Certifying the spin gap of a C₁₂H₁₂ non-Kekulé diradical with one square in the Hubbard model

The molecule is C₁₂H₁₂, with the SMILES [CH2]C([CH2])=CC=C(C=C)C1=CC=C1. Its 12 carbons, numbered in that order, have one π orbital each, and the 12 bonds are 1–2–3, 4–5–6–7–8, 9–10–11–12, 2–4, 6–9 and 9–12. The Hamiltonian is H = −t Σ hᵢⱼ + U Σ nᵢ↑nᵢ↓, where hᵢⱼ = Σσ (c†ᵢσ cⱼσ + h.c.) hops along a bond. Here t = 1 and U = 2, so energies are in units of t.

For 12 π electrons in this finite lattice model, E(S) is the lowest energy with total spin S. Which spin lies lowest, and by how much?

Bounds are rounded outwards (lower ones down, upper ones up). Gaps and ratios come from the rounded numbers.

The Hückel levels are ±2.288, ±1.879, ±1.532, ±0.874, ±0.347 and 0 (twice), so 12 free electrons leave an open shell, with two in the two orbitals at 0. That level is spanned by |1⟩ − |3⟩ and |10⟩ − |12⟩, which share no atom. Atoms 1, 3, 4, 6, 8, 10 and 12 form one sublattice, against five in the other, so Lieb's theorem gives S = 1, but not the size of the gap. The table has the first four of the seven possible spins.

S | multiplets | free electrons | E(S) ≤ (Lanczos vector)
0 | 226,512 | −13.84 | −9.2688
1 | 382,239 | −13.84 | −9.2847
2 | 196,625 | −13.15 | −8.8226
3 | 44,044 | −11.40 | −7.6950

The trial states suggest Δ = E(0) − E(1) ≈ 0.0159, but a positive lower bound on Δ needs a lower bound on E(0) above −9.2847. We minimize ⟨H⟩ over moments for which ⟨A†B⟩ is a positive semidefinite matrix, and verify the dual solution in interval arithmetic. The sector enters as ⟨A†Z⟩ = 0 for Z = Σnᵢ − 12 and the total Sᶻ − S and S⁺, which annihilate a multiplet's top state. Moments are averaged over particle–hole conjugation and the four permutations of the atoms that preserve H. Rung 0 draws A and B from 1, cᵢσ, nᵢ, nᵢ↑nᵢ↓, cᵢ↑cᵢ↓ and the spins Sᵢ, and each later rung adds a family, all together with adjoints, spin-rotated images and i ↔ j.

rung | added | moments | seconds | E(0) ≥ | E(1) ≥ | Δ ≥ | Δ ≤
0 | – | 223 and 394 | 0.3 | −13.8421 | −13.8421 | −4.5574 | 4.5733
1 | nᵢ↓cᵢ↑ on the 12 atoms | 290 and 533 | 0.5 | −10.0287 | −9.8605 | −0.7440 | 0.5917
2 | Sᶻᵢcⱼ↑ + S⁻ᵢcⱼ↓ on the 12 bonds | 508 and 1002 | 1.8 | −9.5735 | −9.5098 | −0.2888 | 0.2410
3 | Sᶻᵢcₖ↑ + S⁻ᵢcₖ↓ on the 13 pairs i, k two bonds apart | 908 and 1845 | 6.5 | −9.4245 | −9.4100 | −0.1398 | 0.1412
4 | c†ⱼ↓cᵢ↑cᵢ↓ on the 12 bonds | 1361 and 2796 | 18 | −9.4185 | −9.4029 | −0.1338 | 0.1341
5 | nᵢcⱼ↑ on the 12 bonds | 1902 and 3944 | 42 | −9.3806 | −9.3626 | −0.0959 | 0.0938

No rung proves Δ > 0: the last leaves 0.1118 between the bounds on E(0), which is 7.0 times the expected gap. The differences of each rung's two lower bounds, −0.1682, −0.0637, −0.0145, −0.0156 and −0.0180 from rung 1 on, are only estimates, and rungs 1, 2, 3, 4 and 5 have the sign opposite to the trial states'.

Fixing Sᶻ = 0 alone could never prove this order, since the triplet has such a component too. At rung 3 the bound with no condition on the spin is −9.4281, against −9.4245 for S = 0.

Some uncertified moments at rung 5, beside the symmetry-averaged trial states', are:

moment | S = 0, optimum | S = 0, trial | S = 1, optimum | S = 1, trial
⟨Sᶻ₁⟩ | 0.000 | 0.000 | 0.285 | 0.296
⟨Sᶻ₂⟩ | 0.000 | 0.000 | −0.061 | −0.067
⟨Sᶻ₄⟩ | 0.000 | 0.000 | 0.058 | 0.059
⟨Sᶻ₅⟩ | 0.000 | 0.000 | −0.033 | −0.045
⟨Sᶻ₆⟩ | 0.000 | 0.000 | 0.039 | 0.045
⟨Sᶻ₇⟩ | 0.000 | 0.000 | −0.013 | −0.017
⟨Sᶻ₈⟩ | 0.000 | 0.000 | 0.036 | 0.037
⟨Sᶻ₉⟩ | 0.000 | 0.000 | −0.037 | −0.063
⟨h₁₂⟩ | 1.160 | 1.192 | 1.164 | 1.184
⟨h₂₄⟩ | 0.857 | 0.775 | 0.846 | 0.800
⟨h₄₅⟩ | 1.425 | 1.505 | 1.426 | 1.479
⟨h₅₆⟩ | 0.951 | 0.864 | 0.947 | 0.895
⟨h₆₇⟩ | 0.847 | 0.822 | 0.844 | 0.820
⟨h₆₉⟩ | 1.181 | 1.275 | 1.187 | 1.248
⟨h₇₈⟩ | 1.599 | 1.623 | 1.600 | 1.624
⟨h₉,₁₀⟩ | 0.790 | 0.749 | 0.787 | 0.760
electrons per orbital at −0.874 | 1.892 | 1.891 | 1.890 | 1.893
electrons per orbital at −0.347 | 1.708 | 1.828 | 1.707 | 1.789
electrons per orbital at 0.000 | 1.000 | 1.000 | 1.000 | 1.000
electrons per orbital at 0.347 | 0.292 | 0.172 | 0.293 | 0.211

For other values of U the first rungs give these lower bounds on Δ.

U | E(1) ≤ | E(0) ≤ | difference | rung 1 | rung 2 | rung 3
1 | −11.328 | −11.326 | 0.002 | −0.347 | −0.128 | −0.053
4 | −6.465 | −6.404 | 0.061 | −1.220 | −0.488 | −0.229
8 | −3.795 | −3.725 | 0.070 | −1.237 | −0.463 | −0.166
16 | −2.008 | −1.966 | 0.042 | −0.834 | −0.285 | −0.070